Raising a lower bound with dressed operators: one B–C π bond and one C–H σ bond of the anion B[CH2-]

The anion CH₄B⁻ (SMILES B[CH2-]). Bond lengths in Å: B–C 1.43; C–H5 1.10. We keep 4 electrons in 4 atom-centred combinations of RHF/6-31G orbitals, and freeze the other 12. They are 1 = sp(C→H5), 2 = s(H5), 3 = p(B), 4 = p(C).

Let a_p and b_p remove an up and a down electron from orbital p, and E_pq = a_p†a_q + b_p†b_q. Then H = Σ h_pq E_pq + ½ Σ (pq|rs) (E_pq E_rs − δ_qr E_ps) is defined by these rounded integrals, with h_pq = h_qp and (pq|rs) = (qp|rs) = (rs|pq). Any others are set to zero. That can drop small repulsion integrals, apart from their mean field, which we add to h. With that and the rounding, this H is only a model of the active space. Energies are in millihartree.
h11 = −1530, h22 = −1233, h33 = −702, h44 = −1332, h12 = −416, h34 = −104
(11|11) = 798, (11|22) = 486, (11|33) = 288, (11|44) = 594, (22|22) = 799, (22|33) = 210, (22|44) = 368, (33|33) = 480, (33|44) = 298, (44|44) = 583
(12|12) = 13, (13|13) = 2, (14|14) = 63, (24|24) = 5, (34|34) = 6
(11|12) = −5, (11|34) = −23, (22|12) = 15, (22|34) = −6, (33|12) = −6, (33|34) = −10, (44|12) = −13, (44|34) = −14
(12|34) = 2, (13|14) = −7, (14|24) = 4

E₀ is the lowest energy of this finite-basis H for N↑ = 2 up and N↓ = 2 down electrons. Write u_p = a_p†a_p and d_p = b_p†b_p for the occupations. ⟨H⟩ is linear in the moments, the expectation values of normal-ordered products, which make up the reduced density matrices (RDMs). As H is real, we can take the state to be real, so that a product and its adjoint have the same moment. We also average every state over exchanging up and down, so that ⟨d1⟩ = ⟨u1⟩ and so on. Minimizing ⟨H⟩ over all values of the moments that meet a chosen set of necessary conditions is a semidefinite program, and gives a lower bound (the variational 2-RDM method, or bootstrap).

The N-representability conditions that we impose are:
- Sum rules: ⟨(N↑ − 2)X⟩ = ⟨(N↓ − 2)X⟩ = 0, where X is 1, a_p†a_q or b_p†b_q.
- Box bounds: a product of occupations has a moment between 0 and 1, and any other moment is within ±0.5.
- ⟨A†A⟩ ≥ 0 for each single operator A that is a product of one or two creators or annihilators.
- The square O†O has ⟨O†O⟩ ≥ 0 for every real combination O of the operators in a chosen basis, so that their moment matrix ⟨A†B⟩ is positive semidefinite. It has a block for each way of changing N↑ and N↓, up to exchanging them: a†a (with b†b and 1), a†b, aa, ba, a†a†, a†b†, a and a†. Complete blocks give the P (pair), Q (hole pair) and G (particle–hole) conditions.

This H is small enough to diagonalize, so we do that first. To make a trial state, we take the main kets of the exact lowest state, and optimize and round their amplitudes. This trial state, which we don't normalize, gives an upper bound. In its kets, pq creates the singlet pair a_p†b_q† + a_q†b_p†, and pp creates a_p†b_p†.
ψ = 50|12 34⟩ + 50|12 44⟩ + 43|11 34⟩ + 43|22 44⟩ + 41|11 44⟩ + 38|22 34⟩ + 22|12 33⟩ + 21|11 33⟩ + 15|22 33⟩ + 3|14 23⟩ − |33 44⟩
Its energy is U ≈ −3498.653, and its correlation energy, counted from the determinant of its most occupied natural orbitals, is 35. The orbitals hold 1.03, 0.97, 0.74 and 1.26 electrons. By the gap we mean U minus the lower bound, and by a gain or loss a rise or fall of the lower bound. We also solve with complete blocks beforehand, and use that bound and E₀ to judge our progress and decide when to stop.

We start with the operators that act only within orbitals {1, 2} or {3, 4}:
Complete blocks: a, a†
Block a†a: 1, u1, a1†a2, a2†a1, u2, u3, a3†a4, a4†a3, u4, d1, b1†b2, b2†b1, d2, d3, b3†b4, b4†b3, d4
Block a†b: a1†b1, a1†b2, a2†b1, a2†b2, a3†b3, a3†b4, a4†b3, a4†b4
Block aa: a2a1, a4a3
Block ba: b1a1, b2a1, b1a2, b2a2, b3a3, b4a3, b3a4, b4a4
Block a†a†: a1†a2†, a3†a4†
Block a†b†: a1†b1†, a1†b2†, a2†b1†, a2†b2†, a3†b3†, a3†b4†, a4†b3†, a4†b4†
The bound is then −3503.04.

The solver's cost grows with the size of the moment matrix, so here we add dressed operators: fixed combinations of up to 7 terms, each of which takes only one row. To find candidates, we take the matrix that each block would have if it were complete, as 1 − θ times its value at the minimizer plus θ times its value in ψ. We search it for small submatrices with a negative eigenvalue, and round the lowest eigenvectors of the most promising. There are three ways to use each: imposing only its own square, adding it to the basis as one operator, so that it can mix with the others in its block, and adding each of its terms separately. Each way includes the one before. At each step we try each candidate as one operator, and keep the one that gains most. Afterwards we compare the three ways for the winner and a random sample of the others. Choices are made before rounding, and ties or very near ties are broken arbitrarily. Gains, losses and computed bounds follow from the rounded gaps, so a very small gain or loss shows as zero. Moments, matrix entries, weights and other diagnostics are each rounded from unrounded values, so they can disagree in the last digits, or show as zero when small. Numbers are computed in floating point unless they are called proved. Proved bounds are rounded outwards, and the windows between them come from the printed numbers, as do percentages. By the minimizer we mean the optimal moments, taken near their analytic centre if they aren't unique.

The dual solution is a certificate: it writes ⟨H⟩ as the bound plus nonnegative terms, such as weighted squares. A term's slack is its value in ψ, so the slacks add up to the gap and show where the bound, or ψ, falls short. In a tight certificate, an operator's square can therefore have a large weight only if the operator nearly annihilates ψ. A certificate's split into squares isn't unique, so squares that we quote in different places can come from different splits. If a square averages to −v at the minimizer, forcing it up to zero should raise the bound by about kv²/2, where k is its stiffness. A new operator often gains more than that, since it allows other squares too. One extra solve gives the stiffness of every square: 1/k = gᵀ(∇²Φ)⁻¹g, where g is the gradient of that average with respect to the independent moments, and Φ = −μ Σ log det is the interior-point solver's barrier, summed over the blocks and scalar inequalities, at the central path's point with μ = gap/200.

Step 1. The gap is 4.39. We try 21 candidates, and show 6.
The off-diagonal moments that lower the minimizer's energy most, relative to ψ, are ⟨a1†b4†b1a4⟩ = −0.033 (−0.011 in ψ; coefficient 126 in ⟨H⟩, counting every term with this moment), ⟨a1†b1†b4a4⟩ = −0.020 (−0.001 in ψ; coefficient 126 in ⟨H⟩), ⟨d1a3†a4⟩ = 0.240 (0.237 in ψ; coefficient −92 in ⟨H⟩) and ⟨a1†b4†b3a2⟩ = 0.176 (0.209 in ψ; coefficient 8 in ⟨H⟩).
The minimizer has ⟨a1†b4†b3a2⟩ = 0.176 (0.209 in ψ; coefficient 8 in ⟨H⟩) and ⟨u1d4⟩ = 0.298 (0.315 in ψ). For A = a4†b1†, B = a4†b2†, C = a3†b2† and D = a3†b1†,
⟨A†A⟩ = 1 − ⟨u1⟩ − ⟨u4⟩ + ⟨u1d4⟩ = 0.153
⟨A†B⟩ = −⟨a1†a2⟩ + ⟨d4a1†a2⟩ = −0.186, ⟨B†B⟩ = 1 − ⟨u2⟩ − ⟨u4⟩ + ⟨u2d4⟩ = 0.218
⟨A†C⟩ = ⟨a1†b4†b3a2⟩ = 0.176, ⟨B†C⟩ = −⟨a3†a4⟩ + ⟨d2a3†a4⟩ = −0.240, ⟨C†C⟩ = 1 − ⟨u2⟩ − ⟨u3⟩ + ⟨u2d3⟩ = 0.298
⟨A†D⟩ = −⟨a3†a4⟩ + ⟨d1a3†a4⟩ = −0.212, ⟨B†D⟩ = ⟨a1†b3†b4a2⟩ = 0.231, ⟨C†D⟩ = −⟨a1†a2⟩ + ⟨d3a1†a2⟩ = −0.303, ⟨D†D⟩ = 1 − ⟨u1⟩ − ⟨u3⟩ + ⟨u1d3⟩ = 0.330
So O = A + 0.9B + 0.8C + 0.7D has ⟨O†O⟩ = −0.062, against 0.0045 in ψ.
θ | O | ⟨O†O⟩ | in ψ | k | kv²/2 | gain from its square | as one operator | as separate terms
0 | a1†b3 + 0.9 a2†b3 − 0.7 a2†b4 − 0.6 a1†b4 + 0.2 a4†b2 | −0.065 | 0.0087 | 600 | 1.3 | 0.27 | 0.27 | 0.28
0 | a3a1 − a3a2 + 0.8 a4a2 − 0.7 a4a1 | −0.052 | 0.0052 | 480 | 0.65 | 0.18 | 0.18 | 0.19
0.7 | a3a2 − 0.9 a3a1 − 0.8 a4a2 + 0.7 a4a1 | −0.051 | 0.0013 | 550 | 0.72 | 0.19 | 0.19 | 0.19
0.7 | b3a2 − 0.9 b3a1 + 0.7 b4a1 − 0.7 b4a2 | −0.055 | 0.0015 | 590 | 0.89 | 0.22 | 0.22 | 0.23
0 | a1†a4† + a2†a4† + 0.8 a1†a3† + 0.7 a2†a3† | −0.052 | 0.0052 | 480 | 0.65 | 0.18 | 0.18 | 0.19
0 | a4†b1† + 0.9 a4†b2† + 0.8 a3†b2† + 0.7 a3†b1† | −0.062 | 0.0045 | 530 | 1.0 | 0.23 | 0.23 | 0.23
We keep a1†b3 + 0.9 a2†b3 − 0.7 a2†b4 − 0.6 a1†b4 + 0.2 a4†b2. The operator a1†b4 + a2†b4 puts an electron into the bonding combination of sp(C→H5) and s(H5), φ1 + φ2 (where φ_p is orbital p), which already holds 0.99 up electrons. So its square averages to only 0.010 in ψ, against 0.32 for a1†b4 alone.

Step 2. The gap is 4.12. We try 15 candidates, and show 5.
Terms with most slack, taking at most one from each block: the square of a1†b1 + 0.59 a2†b1 − 0.45 a1†b2 − 0.12 a4†b4 + … with weight 546 has 0.9; the square of a1†b1† + 0.35 a1†b2† + 0.35 a2†b1† + 0.12 a4†b4† + … with weight 343 has 0.8.
The minimizer has ⟨a1†b4†b1a4⟩ = −0.0322 (−0.011 in ψ; coefficient 126 in ⟨H⟩), ⟨u1d4⟩ = 0.2995 (0.315 in ψ), ⟨u1d3⟩ = 0.217, ⟨u2d4⟩ = 0.3304, ⟨d1a3†a4⟩ = 0.241, ⟨d4a1†a2⟩ = 0.3108, ⟨a1†b3†b1a4⟩ = 0.0092, ⟨a1†b3†b2a4⟩ = 0.0197 and ⟨a1†b4†b2a4⟩ = 0.0011. For O = b1a4 − 0.9 b2a4 − 0.6 b3a1 + 0.6 b4a1,
⟨O†O⟩ = 1.36⟨u1d4⟩ + 0.81⟨u2d4⟩ + 0.36⟨u1d3⟩ − 1.8⟨d4a1†a2⟩ − 1.2⟨a1†b3†b1a4⟩ + 1.2⟨a1†b4†b1a4⟩ + 1.08⟨a1†b3†b2a4⟩ − 1.08⟨a1†b4†b2a4⟩ − 0.72⟨d1a3†a4⟩ = 0.7531 (diagonal) − 0.7626 (cross terms) = −0.0095, against 0.019 in ψ.
θ | O | ⟨O†O⟩ | in ψ | k | kv²/2 | gain from its square | as one operator | as separate terms
0 | a2†a3 + b2†b3 + 0.8 a1†a4 + 0.8 b1†b4 | −0.039 | 0.029 | 520 | 0.40 | 0.76 | 0.76 | 0.77
0.7 | a1†a4 + 0.6 a2†a3 + 0.6 b2†b3 + 0.5 a2†a4 + 0.5 b1†b4 − 0.4 b4†b1 − 0.3 b3†b2 | −0.043 | 0.015 | 980 | 0.91 | 1.55 | 1.55 | 1.59
0.7 | a1†a4 + b1†b4 + 0.7 a2†a3 + 0.7 b2†b3 + 0.43 b2†b4 + 0.4 a2†a4 | −0.047 | 0.017 | 590 | 0.65 | 1.31 | 1.31 | 1.33
0 | a4†a1 + b4†b1 + 0.8 a3†a2 + 0.8 b3†b2 | −0.039 | 0.029 | 530 | 0.40 | 0.76 | 0.76 | 0.77
0 | b1a4 − 0.9 b2a4 − 0.6 b3a1 + 0.6 b4a1 | −0.010 | 0.019 | 5600 | 0.28 | 0.30 | 0.30 | 0.35
We keep a1†a4 + 0.6 a2†a3 + 0.6 b2†b3 + 0.5 a2†a4 + 0.5 b1†b4 − 0.4 b4†b1 − 0.3 b3†b2. The operator a2†a4 + a1†a4 puts an electron into the bonding combination of s(H5) and sp(C→H5), φ2 + φ1, which already holds 0.99 up electrons. So its square averages to only 0.012 in ψ, against 0.33 for a2†a4 alone.

Step 3. The gap is 2.567. We try 17 candidates, and show 6.
Slack in each block or other part of the certificate, leaving out any that rounds to zero: a†a 1.28, a†b 0.85, aa 0.01, ba 0.16, a†a† 0.01, a†b† 0.26.
Terms with most slack: the square of a1†a4 + 0.6 a2†a3 + 0.6 b2†b3 + 0.5 a2†a4 + … with weight 61 has 0.9; the square of a1†b3 + 0.9 a2†b3 − 0.7 a2†b4 − 0.6 a1†b4 + … with weight 56 has 0.5.
Off the diagonal, the energy is lowered most by ⟨a1†b1†b4a4⟩ = −0.010 (−0.001 in ψ; coefficient 126 in ⟨H⟩), ⟨a1†b4†b1a4⟩ = −0.018 (−0.011 in ψ; coefficient 126 in ⟨H⟩) and ⟨a2†b2†b4a4⟩ = −0.010 (−0.001 in ψ; coefficient 10 in ⟨H⟩).
θ | O | ⟨O†O⟩ | in ψ | k | kv²/2 | gain from its square | as one operator | as separate terms
0 | a1†a3 − 0.9 a1†a4 + 0.9 a2†a3 − 0.8 a2†a4 − 0.1 b1†b4 + 0.1 b3†b2 | −0.0042 | 0.0036 | 26000 | 0.23 | 0.189 | 0.189 | 0.272
0.7 | a4†a2 − 0.9 a4†a1 + 0.82 a3†a2 − 0.77 a3†a1 + 0.07 b3†b2 − 0.03 b1†b4 | −0.0041 | 0.00091 | 11000 | 0.092 | 0.146 | 0.372 | 0.702
0.7 | a4†b2 − 0.9 a4†b1 − 0.75 a3†b1 + 0.75 a3†b2 + 0.14 a1†b3 + 0.1 a2†b3 | −0.0043 | 0.00077 | 13000 | 0.12 | 0.167 | 0.400 | 0.439
0.7 | a4†b2 − 0.9 a4†b1 − 0.8 a3†b1 + 0.8 a3†b2 | −0.0029 | 0.00058 | 12000 | 0.050 | 0.068 | 0.397 | 0.434
0 | b2a3 − 0.9 b1a3 + 0.7 b1a4 − 0.7 b2a4 + 0.1 b3a2 | −0.0052 | 0.00066 | 10000 | 0.14 | 0.219 | 0.219 | 0.227
0.7 | a4†b1† + 0.9 a4†b2† + 0.8 a3†b1† + 0.8 a3†b2† + 0.2 a1†b4† + 0.2 a2†b4† + 0.1 a2†b3† | −0.0072 | 0.00091 | 5800 | 0.15 | 0.269 | 0.269 | 0.318
We keep a4†b2 − 0.9 a4†b1 − 0.75 a3†b1 + 0.75 a3†b2 + 0.14 a1†b3 + 0.1 a2†b3. The operator a2†b3 + a1†b3 puts an electron into the bonding combination of s(H5) and sp(C→H5), φ2 + φ1, which already holds 0.99 up electrons. So its square averages to only 0.0081 in ψ, against 0.20 for a2†b3 alone.

Step 4. The gap is 2.167. We try 1 candidate.
θ | O | ⟨O†O⟩ | in ψ | k | kv²/2 | gain from its square | as one operator | as separate terms
0 | a1†a4 + 0.6 a2†a4 + 0.5 a2†a3 + 0.5 b2†b3 − 0.5 b4†b1 + 0.4 b1†b4 − 0.4 b3†b2 | −0.0010 | 0.014 | 78000 | 0.039 | 0.035 | 0.052 | 0.064
We keep a1†a4 + 0.6 a2†a4 + 0.5 a2†a3 + 0.5 b2†b3 − 0.5 b4†b1 + 0.4 b1†b4 − 0.4 b3†b2. The operator a1†a4 + a2†a4 puts an electron into the bonding combination of sp(C→H5) and s(H5), φ1 + φ2, which already holds 0.99 up electrons. So its square averages to only 0.012 in ψ, against 0.31 for a1†a4 alone.

Step 5. The gap is 2.115. We try 3 candidates.
θ | O | ⟨O†O⟩ | in ψ | k | kv²/2 | gain from its square | as one operator | as separate terms
0 | b1†b4 + 0.58 b2†b4 + 0.54 a2†a3 + 0.53 b2†b3 + 0.45 a1†a4 − 0.38 a4†a1 − 0.31 a3†a2 | −0.00018 | 0.013 | 350000 | 0.006 | 0.006 | 0.283 | 0.331
0 | b2a3 − 0.86 b2a4 + 0.83 b1a4 − 0.8 b1a3 − 0.6 b3a1 + 0.54 b3a2 + 0.2 b4a1 | −0.00094 | 0.0029 | 6300 | 0.003 | 0.002 | 0.002 | 0.003
0 | a4†b1† + 0.86 a3†b1† + 0.83 a3†b2† + 0.8 a4†b2† + 0.6 a2†b4† + 0.54 a1†b4† + 0.2 a2†b3† | −0.00094 | 0.0029 | 4800 | 0.002 | 0.002 | 0.002 | 0.003
We keep b1†b4 + 0.58 b2†b4 + 0.54 a2†a3 + 0.53 b2†b3 + 0.45 a1†a4 − 0.38 a4†a1 − 0.31 a3†a2. The operator b2†b4 + b1†b4 puts an electron into the bonding combination of s(H5) and sp(C→H5), φ2 + φ1, which already holds 0.99 down electrons. So its square averages to only 0.012 in ψ, against 0.33 for b2†b4 alone.

With 5 dressed operators, the bound is −3500.485 and the gap is 1.832. We stop here, because the gap meets our target of 1.916. We did try 2 more candidates, which would have gained up to 0.004, but we leave them out. The operators' squares alone would leave a gap of 2.317, and their separate terms (18 operators) would leave 1.725.
For comparison, a greedy search with up to 5 plain operators, which also adds many operators at once and prunes them, picks these, with the gap after each: a1†a4, a2†a3, b1†b3, b1†b4 and b2†b4 → 3.32.

Completing every block, which gives all of P, Q and G, would leave a gap of 1.490. Adding the T1 and T2 conditions as well, ⟨O†O + OO†⟩ ≥ 0 for every cubic O, would leave 0.149.

The sum-of-squares certificate for the conditions that we chose, rounded to rational numbers and verified in exact arithmetic, proves E₀ ≥ −3500.485. These are some of its main squares:
weight | operator | slack
502 | d2 + 0.9 u2 + 0.44 u1 − 1.65 + … | 0.05
377 | d1 + 0.77 u1 − 0.46 b1†b2 − 1.32 + … | 0.07
263 | a4†b3 + 0.49 a3†b3 − 0.23 a3†b4 − 0.19 a4†b4 + … | 0.05
185 | a1†b1 − 0.87 a1†b2 + 0.85 a2†b1 − 0.43 a2†b2 + … | 0.06
139 | u1 − 0.63 a1†a2 + 0.54 a2†a1 − 0.64 + … | 0.03
118 | a2†b1† − 0.71 a1†b2† + 0.22 a1†b1† + 0.21 a4†b4† + … | 0.07
To see why a4†b3 and a3†b3 go together, note that a4†b3|12 33⟩ = −a3†b3|12 34⟩. These kets have amplitudes 22 and 50 in ψ, so they cancel in a4†b3 + 0.44 a3†b3. Its square averages to 0.00075 in ψ, against 0.063 for a4†b3 alone.

With the trial state, we have proved −3500.485 ≤ E₀ ≤ −3498.652, a window of 1.833, or 5.2% of ψ's correlation energy. Our earlier diagonalization gave E₀ ≈ −3498.793, so the lower bound is off by 1.692 and the upper by 0.141.